A lower bound worked in full for malonaldehyde enol (C₃H₄O₂), (4e, 4o)

The model geometry is planar Cs, with these bond lengths in Å: C1–O1 1.31; C1–C2 1.36; C2–C3 1.43; C3–O2 1.23; O1–H1 1.00; C1–H2 1.09; C2–H3 1.07; C3–H4 1.10. Angles: O1–C1–C2 124°, C3–C2–C1 120°, O2–C3–C2 124°, H2–C1–C2 122°, H3–C2–C1 121°, H1–O1–C1 107°, H4–C3–C2 116°. Dihedrals: O1–C1–C2–C3 0°, O2–C3–C2–C1 0°, H1–O1–C1–C2 0°. H is the Coulomb Hamiltonian of 4 electrons in the 4 natural orbitals of a ¹A′ CASSCF/def2-SVP solution, with 17 inner orbitals (15 a′, 2 a″) kept full.

Orbitals (Cs labels; main atomic weights):
1 (a′): σ(C2–C3); C2 2p 39%, C3 2p 34%
2 (a″): π(C3–O2); O2 2p 69%, C3 2p 29%
3 (a″): π*(C3–O2); C3 2p 58%, O2 2p 30%
4 (a′): σ*(C2–C3); C2 2p 29%, C3 2p 25%, C3 2s 21%

With E_pq = Σ_σ a†_pσ a_qσ, and leaving out the constant energy of the nuclei and inner orbitals, H = Σ h_pq E_pq + ½ Σ (pq|rs)(E_pq E_rs − δ_qr E_ps). The integrals below, rounded to whole millihartrees (mEh), define this finite model, whose lower bounds say nothing about the continuum. Those not related to them by permutation symmetry are zero.
h₁₁ = −2172, h₂₂ = −1802, h₃₃ = −1431, h₄₄ = −1075, h₁₄ = 152, h₂₃ = 7
(11|11) = 725, (22|22) = 588, (33|33) = 546, (44|44) = 764, (11|22) = 347, (11|33) = 408, (11|44) = 716, (22|33) = 540, (22|44) = 360, (33|44) = 427
(12|12) = 8, (13|13) = 19, (14|14) = 171, (23|23) = 170, (24|24) = 7, (34|34) = 19
(11|14) = −19, (11|23) = 75, (12|13) = 12, (12|24) = −7, (12|34) = −11, (13|24) = −10, (13|34) = −18, (14|22) = −70, (14|23) = −23, (14|33) = −87, (14|44) = −21, (22|23) = −132, (23|33) = −74, (23|44) = 81, (24|34) = 11

Enclose its lowest singlet energy E by a trial state and a certificate short enough to check.

Energy bounds are rounded outwards (lower ones down, upper ones up), and floors on eigenvalues and the certificate's constant are rounded down. Gaps come from the printed energies.

The determinant Φ with occupations |2200⟩ has E₀ = 2h₁₁ + 2h₂₂ + (11|11) + (22|22) + 4(11|22) − 2(12|12) = −5263. These orthogonal functions have its spin:
E₃₂²Φ/2, with coupling to Φ (23|23) = 170, lies −2h₂₂ + 2h₃₃ − (22|22) + (33|33) − 4(11|22) + 4(11|33) + 2(12|12) − 2(13|13) = 922 above it
E₄₁²Φ/2, with coupling to Φ (14|14) = 171, lies −2h₁₁ + 2h₄₄ − (11|11) + (44|44) − 4(11|22) + 4(22|44) + 2(12|12) − 2(24|24) = 2287 above it
On Φ and these, H − E₀ has the lower triangle [0; 170, 922; 171, 0, 2287]. The coefficients 1, −0.18, −0.07 give E ≤ −5263 − 44.0609/1.0373 ≤ −5305.47. Full CI, which is numerically exact, gives E ≤ −5306.977, so the correlation energy E₀ − E is 43.977 mEh.

On 4 electrons, H is a sum over pairs of K = (h + h′)/3 + v, where h and h′ act on the pair's two electrons and v is their repulsion. A singlet has on average 3 singlet and 3 triplet pairs. Each costs at least K's lowest eigenvalue for its spin (the D condition). The normalized pair 11 has 2×(−2172)/3 + 725 = −723.0, and 12 has (−2172 − 1802)/3 + 347 ± 8. Here are K's blocks, as rounded lower triangles, each with a floor on its eigenvalues that was proved by exact elimination.
Singlet 11, 14, 22, 23, 33, 44: [−723.0; 44.8, −195.3; 8.0, −9.9, −613.3; 17.0, −21.0, −183.4, −367.7; 19.0, −25.5, 170.0, −101.4, −408.0; 171.0, 42.0, 7.0, 15.6, 19.0, 47.3] ≥ −765.2
Singlet 12, 13, 24, 34: [−969.7; 89.3, −774.0; −26.3, −34.0, −592.0; −33.0, −54.3, 94.3, −389.3] ≥ −1004.9
Triplet 12, 13, 24, 34: [−985.7; 65.3, −812.0; 12.3, 12.0, −606.0; 13.0, 18.3, 72.3, −427.3] ≥ −1007.8
Triplet 14, 23: [−537.3; −1.0, −707.7] ≥ −707.8
So E ≥ −3×1004.9 − 3×1007.8 = −6038.1, a gap of 1663% of the correlation energy.

Holes give the Q condition. The full shell has the Fock elements F₁₁ = −2172 + 725 + 2×347 − 8 + 2×408 − 19 + 2×716 − 171 = 1297, F₂₂ = −1802 + 588 + 2×347 − 8 + 2×540 − 170 + 2×360 − 7 = 1095, F₃₃ = −1431 + 546 + 2×408 − 19 + 2×540 − 170 + 2×427 − 19 = 1657, F₄₄ = −1075 + 764 + 2×716 − 171 + 2×360 − 7 + 2×427 − 19 = 2498, F₁₄ = −177 and F₂₃ = 90, and the energy tr(h + F) = 67. Its 4 holes have −F for h and the same repulsion, and form 3 singlet and 3 triplet pairs.
Singlet 11, 14, 22, 23, 33, 44: [−139.7; 56.6, −378.0; 8.0, −9.9, −142.0; 17.0, −21.0, −229.1, −207.3; 19.0, −25.5, 170.0, −147.1, −558.7; 171.0, 53.7, 7.0, 15.6, 19.0, −901.3] ≥ −942.3
Singlet 12, 13, 24, 34: [−442.3; 57.0, −557.7; −18.0, −34.0, −830.7; −33.0, −46.0, 62.0, −939.0] ≥ −969.9
Triplet 12, 13, 24, 34: [−458.3; 33.0, −595.7; 4.0, 12.0, −844.7; 13.0, 10.0, 40.0, −977.0] ≥ −988.5
Triplet 14, 23: [−720.0; −1.0, −547.3] ≥ −720.1
So E ≥ 67 − 3×969.9 − 3×988.5 = −5808.2, a gap of 1140%.

Subtracting squares first does better. Let γ_pq = ⟨E_pq⟩ and Γ_pq,rs = Σ_στ ⟨a†_pσ a†_qτ a_sτ a_rσ⟩ = Γ_qp,sr = Γ_rs,pq in a real state, so that ⟨H⟩ = Σ h_pq γ_pq + ½ Σ (pr|qs) Γ_pq,rs. ‖B‖² is ⟨B†B⟩ summed over any spin components, P†_pq = a†_p↑a†_q↓ + a†_q↑a†_p↓ (one term if p = q), and σ_pq = a†_p σ a_q with Pauli's matrices.
s₁ = ‖P†₂₂ − 0.34P†₂₃ + 0.18P†₃₃‖² = 1.2636 − 1.1156γ₂₂ − 0.148γ₃₃ + 0.8024γ₂₃ + 0.5Γ₂₂,₂₂ + 0.1156Γ₂₃,₂₃ + 0.1156Γ₂₃,₃₂ + 0.0162Γ₃₃,₃₃ − 0.68Γ₂₂,₂₃ + 0.18Γ₂₂,₃₃ − 0.1224Γ₂₃,₃₃
s₂ = ‖P†₁₁ + 0.55P†₁₄ + 0.07P†₄₄‖² = 1.6099 − 1.3025γ₁₁ − 0.3074γ₄₄ − 1.177γ₁₄ + 0.5Γ₁₁,₁₁ + 0.3025Γ₁₄,₁₄ + 0.3025Γ₁₄,₄₁ + 0.00245Γ₄₄,₄₄ + 1.1Γ₁₁,₁₄ + 0.07Γ₁₁,₄₄ + 0.077Γ₁₄,₄₄
s₃ = ‖E₁₄ + 0.08E₄₁ − 0.04E₃₂ − 0.03E₂₃‖² = 0.0064γ₁₁ + 0.0016γ₂₂ + 0.0009γ₃₃ + γ₄₄ + 1.0064Γ₁₄,₄₁ + 0.0025Γ₂₃,₃₂ + 0.16Γ₁₁,₄₄ − 0.0848Γ₁₂,₄₃ − 0.0664Γ₁₃,₄₂ + 0.0024Γ₂₂,₃₃
s₄ = ‖E₁₂ + 0.17E₂₁‖² = 0.0289γ₁₁ + γ₂₂ + 1.0289Γ₁₂,₂₁ + 0.34Γ₁₁,₂₂
s₅ = ‖P†₂₃ + 0.42P†₁₁‖² = 2.1764 − 0.1764γ₁₁ − γ₂₂ − γ₃₃ + 0.0882Γ₁₁,₁₁ + Γ₂₃,₂₃ + Γ₂₃,₃₂ + 0.84Γ₁₁,₂₃
s₆ = ‖E₁₃ + 0.61E₁₂‖² = 0.3721γ₂₂ + γ₃₃ + 1.22γ₂₃ + 0.3721Γ₁₂,₂₁ + Γ₁₃,₃₁ + 1.22Γ₁₂,₃₁
s₇ = ‖σ₁₄ − 0.08σ₄₁ + 0.02σ₃₂‖² = 0.0192γ₁₁ + 0.0012γ₂₂ + 3γ₄₄ − 2.0128Γ₁₄,₁₄ − 1.0064Γ₁₄,₄₁ − 0.0008Γ₂₃,₂₃ − 0.0004Γ₂₃,₃₂ + 0.48Γ₁₁,₄₄ − 0.08Γ₁₂,₃₄ − 0.04Γ₁₂,₄₃ + 0.0064Γ₁₃,₂₄ + 0.0032Γ₁₃,₄₂
s₈ = ‖σ₂₂ + 0.59σ₁₄‖² = 3γ₂₂ + 1.0443γ₄₄ − 0.6962Γ₁₄,₁₄ − 0.3481Γ₁₄,₄₁ − 3Γ₂₂,₂₂ − 2.36Γ₁₂,₂₄ − 1.18Γ₁₂,₄₂
s₉ = ‖P†₁₄ − 0.55P†₁₁ − 0.05P†₄₄‖² = 2.305 − 1.3025γ₁₁ − 1.0025γ₄₄ + 1.2γ₁₄ + 0.15125Γ₁₁,₁₁ + Γ₁₄,₁₄ + Γ₁₄,₄₁ + 0.00125Γ₄₄,₄₄ − 1.1Γ₁₁,₁₄ + 0.0275Γ₁₁,₄₄ − 0.1Γ₁₄,₄₄

In ⟨H⟩ − 542s₁ − 102s₂ − 397s₃ − 12.5s₄ − 40.6s₅ − 17.4s₆ − 187s₇ − 5.2s₈ − 23s₉, these coefficients change:
constant: −1.2636×542 − 1.6099×102 − 2.1764×40.6 − 2.305×23 ≥ −990.46
γ₁₁: −2172 + 1.3025×102 − 0.0064×397 − 0.0289×12.5 + 0.1764×40.6 − 0.0192×187 + 1.3025×23 ≈ −2008.52
γ₂₂: −1802 + 1.1156×542 − 0.0016×397 − 12.5 + 40.6 − 0.3721×17.4 − 0.0012×187 − 3×5.2 ≈ −1192.18
γ₃₃: −1431 + 0.148×542 − 0.0009×397 + 40.6 − 17.4 ≈ −1327.94
γ₄₄: −1075 + 0.3074×102 − 397 − 3×187 − 1.0443×5.2 + 1.0025×23 ≈ −1984.02
γ₁₄: 304 + 1.177×102 − 1.2×23 ≈ 396.45
γ₂₃: 14 − 0.8024×542 − 1.22×17.4 ≈ −442.13
Γ₁₁,₁₁: 362.5 − 0.5×102 − 0.0882×40.6 − 0.15125×23 ≈ 304.44
Γ₁₂,₂₁: 8 − 1.0289×12.5 − 0.3721×17.4 ≈ −11.34
Γ₁₃,₃₁: 19 − 17.4 = 1.6
Γ₁₄,₁₄: 716 − 0.3025×102 + 2.0128×187 + 0.6962×5.2 − 23 ≈ 1042.16
Γ₁₄,₄₁: 171 − 0.3025×102 − 1.0064×397 + 1.0064×187 + 0.3481×5.2 − 23 ≈ −92.39
Γ₂₂,₂₂: 294 − 0.5×542 + 3×5.2 = 38.6
Γ₂₃,₂₃: 540 − 0.1156×542 − 40.6 + 0.0008×187 ≈ 436.89
Γ₂₃,₃₂: 170 − 0.1156×542 − 0.0025×397 − 40.6 + 0.0004×187 ≈ 65.83
Γ₃₃,₃₃: 273 − 0.0162×542 ≈ 264.22
Γ₄₄,₄₄: 382 − 0.00245×102 − 0.00125×23 ≈ 381.72
Γ₁₁,₁₄: −38 − 1.1×102 + 1.1×23 = −124.9
Γ₁₁,₂₂: 8 − 0.34×12.5 = 3.75
Γ₁₁,₂₃: 24 − 0.84×40.6 ≈ −10.1
Γ₁₁,₄₄: 171 − 0.07×102 − 0.16×397 − 0.48×187 − 0.0275×23 ≈ 9.95
Γ₁₂,₂₄: −14 + 2.36×5.2 ≈ −1.73
Γ₁₂,₃₁: 24 − 1.22×17.4 ≈ 2.77
Γ₁₂,₃₄: −20 + 0.08×187 = −5.04
Γ₁₂,₄₂: −140 + 1.18×5.2 ≈ −133.86
Γ₁₂,₄₃: −46 + 0.0848×397 + 0.04×187 ≈ −4.85
Γ₁₃,₂₄: −22 − 0.0064×187 ≈ −23.2
Γ₁₃,₄₂: −46 + 0.0664×397 − 0.0032×187 ≈ −20.24
Γ₁₄,₄₄: −42 − 0.077×102 + 0.1×23 ≈ −47.55
Γ₂₂,₂₃: −264 + 0.68×542 = 104.56
Γ₂₂,₃₃: 170 − 0.18×542 − 0.0024×397 ≈ 71.49
Γ₂₃,₃₃: −148 + 0.1224×542 ≈ −81.66
Sharing each, unrounded, among its equal moments gives new integrals, and a new K.
Singlet 11, 14, 22, 23, 33, 44: [−730.13; 5.13, −381.08; 3.75, −9.90, −717.59; −7.14, −21.00, −30.28, −337.32; 19.00, −25.46, 71.49, −161.95, −356.86; 9.95, 59.82, 7.00, 15.56, 19.00, −559.24] ≥ −731.60
Singlet 12, 13, 24, 34: [−731.23; 2.70, −702.55; −1.72, −21.72, −691.73; −4.95, −38.92, 18.31, −657.99] ≥ −731.58
Triplet 12, 13, 24, 34: [−708.56; −0.07, −705.75; −0.01, −1.48, −705.73; −0.09, 2.92, −3.69, −695.99] ≥ −708.57
Triplet 14, 23: [−196.30; −1.00, −468.97] ≥ −468.98
So E ≥ −990.46 − 3×731.60 − 3×708.57 = −5310.97, a gap of 9.1%, and with the short trial state −5310.97 ≤ E ≤ −5305.47.

What each square buys, with the weights optimized afresh each time:
square | E ≥ with those up to it | E ≥ with all but it
s₁ | −5397.8 | −5601
s₂ | −5355.7 | −5360.6
s₃ | −5342.3 | −5323.7
s₄ | −5336.8 | −5322.9
s₅ | −5335.9 | −5317.5
s₆ | −5323.8 | −5322.0
s₇ | −5313.7 | −5322.9
s₈ | −5312.7 | −5313.6
s₉ | −5310.8 | −5312.7

A semidefinite program over all squares of aa, a†a† and a†a (DQG) certifies −5308.008 (a gap of 2.3%, in 0.03 s). Adding T1 and T2′, the sums of two squares of cubic operators whose three-electron terms cancel, gives −5306.979 (exact but for rounding).